13 strictly correlated electrons in a dome-shaped cloud

In continuous three-dimensional space, 13 electrons have a density ρ ∝ (1 − r²/4)^(3/2) for r < 2. Pairs at distance d repel with w = 1/d. V is the least mean repulsion of any plan, a joint distribution of the 13 positions with density ρ.

Bounds on V are rounded outwards (lower ones down, upper ones up), and percentages come from the printed numbers unless stated otherwise. Each ⟨1/r⟩_k is rounded up.

A simple plan puts electron k in the k-th concentric shell of unit charge, in a random direction. By Newton's theorem it sees the inner ones as central charges, so V ≤ Σ(k − 1)⟨1/r⟩_k ≤ 1·1.51 + 2·1.25 + 3·1.09 + 4·0.986 + 5·0.907 + 6·0.843 + 7·0.789 + 8·0.741 + 9·0.697 + 10·0.656 + 11·0.613 + 12·0.560 ≤ 58.6.

Upper bounds. The mean number N(r) within r is 1, 2, … at r = 0.581, 0.744, 0.866, 0.968, 1.06, 1.15, 1.23, 1.31, 1.39, 1.48, 1.58, 1.69. Cut ρ into 2600 thin shells of equal weight, deal them into 200 equally likely configurations, optimize each one's angles and rotate it at random. Placing electrons at N(r) = t, 1 + t, 2 + t, … for 0 < t < 1 gives V ≤ 49.811, the zigzag t, 2 − t, 2 + t, 4 − t, 4 + t, … gives 49.754, and annealing the deal gives 49.734 (9 s).

Lower bounds. Suppose w ≥ g = u(r) + u(r′) + Σ_{l≤L} K_l(r, r′) P_l(cos θ) at all radii and mutual angles θ, where each kernel K_l is positive semidefinite. Summed over all pairs and self-pairs, its term is a sum of squared multipole moments, which average at least those of ρ (zero for l > 0). So V ≥ 12∫ρu + ½∬ρρK₀ − ½Σ∫ρK_l(r, r). A semidefinite program finds g in 20 radial splines, and interval arithmetic checks it everywhere, lowering it slightly where needed. Gaps to the best plan are relative to its repulsion:
L | unknowns | V ≥ | gap | time | g at r = r′ = 1.2
0 | 210 | 35.465 | 29% | 3 s | 0.417
1 | 420 | 46.501 | 6.5% | 5 s | 0.588 + 0.257 cos θ
2 | 630 | 48.738 | 2.0% | 6 s | 0.642 + 0.341 cos θ + 0.116 P₂
3 | 840 | 49.575 | 0.32% | 7 s | 0.678 + 0.407 cos θ + 0.193 P₂ + 0.067 P₃
4 | 1050 | 49.675 | 0.12% | 10 s | 0.692 + 0.434 cos θ + 0.231 P₂ + 0.096 P₃ + 0.024 P₄
6 | 1470 | no gain | 0.12% | 11 s | 0.692 + 0.434 cos θ + 0.231 P₂ + 0.096 P₃ + 0.024 P₄
Terms of g under 0.0005 in size are left out.

So 49.675 ≤ V ≤ 49.734. What follows is uncertified. In the best plan, multipole fluctuations account for 3% of the unrounded gap (l = 0), 6% (l = 1), 12% (l = 2), 4% (l = 3) and 10% (l = 4). The rest is any other l, w − g on the plan's pairs, and discretization.

The bound's derivative approximates the Kantorovich potential v = δV/δρ; a trap −v would balance the repulsion. The last three columns are averages over the best plan, for an electron at r and for the count within r:
r | N(r) | ρ | v − v(1.8) | r² × outward force | distance to nearest neighbour | count's variance
0.33 | 0.19 | 1.3 | 4.57 | 0.17 | 1.1 | 0.2
0.49 | 0.61 | 1.2 | 4.26 | 0.56 | 1.0 | 0.2
0.73 | 1.90 | 1.1 | 3.60 | 1.69 | 1.0 | 0.7
0.89 | 3.22 | 0.95 | 3.06 | 2.79 | 1.0 | 0.3
1 | 4.33 | 0.86 | 2.66 | 3.61 | 1.1 | 1.2
1.1 | 5.46 | 0.77 | 2.30 | 4.42 | 1.1 | 0.6
1.2 | 6.65 | 0.67 | 1.94 | 5.24 | 1.1 | 0.5
1.3 | 7.88 | 0.58 | 1.58 | 6.01 | 1.1 | 1.5
1.5 | 10.23 | 0.38 | 0.896 | 7.33 | 1.1 | 0.6
1.6 | 11.23 | 0.28 | 0.580 | 7.91 | 1.2 | 1.2
1.8 | 12.61 | 0.11 | 0 | 8.81 | 1.4 | 0.4

How closely the rounded series for g follow w at r = r′ = 1.2:
θ | w | L = 1 | L = 2 | L = 4 | L = 6
15° | 3.192 | 0.836 | 1.076 | 1.413 | 1.413
30° | 1.610 | 0.811 | 1.010 | 1.244 | 1.244
45° | 1.089 | 0.770 | 0.912 | 1.030 | 1.030
60° | 0.833 | 0.717 | 0.798 | 0.831 | 0.831
75° | 0.684 | 0.655 | 0.684 | 0.682 | 0.682
90° | 0.589 | 0.588 | 0.584 | 0.586 | 0.586
105° | 0.525 | 0.521 | 0.507 | 0.524 | 0.524
120° | 0.481 | 0.460 | 0.457 | 0.481 | 0.481
150° | 0.431 | 0.365 | 0.419 | 0.430 | 0.430
180° | 0.417 | 0.331 | 0.417 | 0.417 | 0.417

Each program's dual is a relaxed pair distribution. In any plan 13 + 2⟨Σ_{i<j} P_l(cos θ)⟩ is a mean square, but these distributions need to keep it nonnegative only for l ≤ L:
l | L = 1 | L = 2 | L = 4 | L = 6 | plan
1 | 0.2 | 0.1 | 0.02 | 0.02 | 0.03
2 | −61 | 1.1 | 1.3 | 1.3 | 1.2
3 | 31 | −51 | 1.1 | 1.1 | 1.5
4 | 63 | 71 | 0.8 | 0.9 | 0.9
5 | −8 | 3 | 14 | 14 | 16
6 | −22 | 43 | 42 | 43 | 33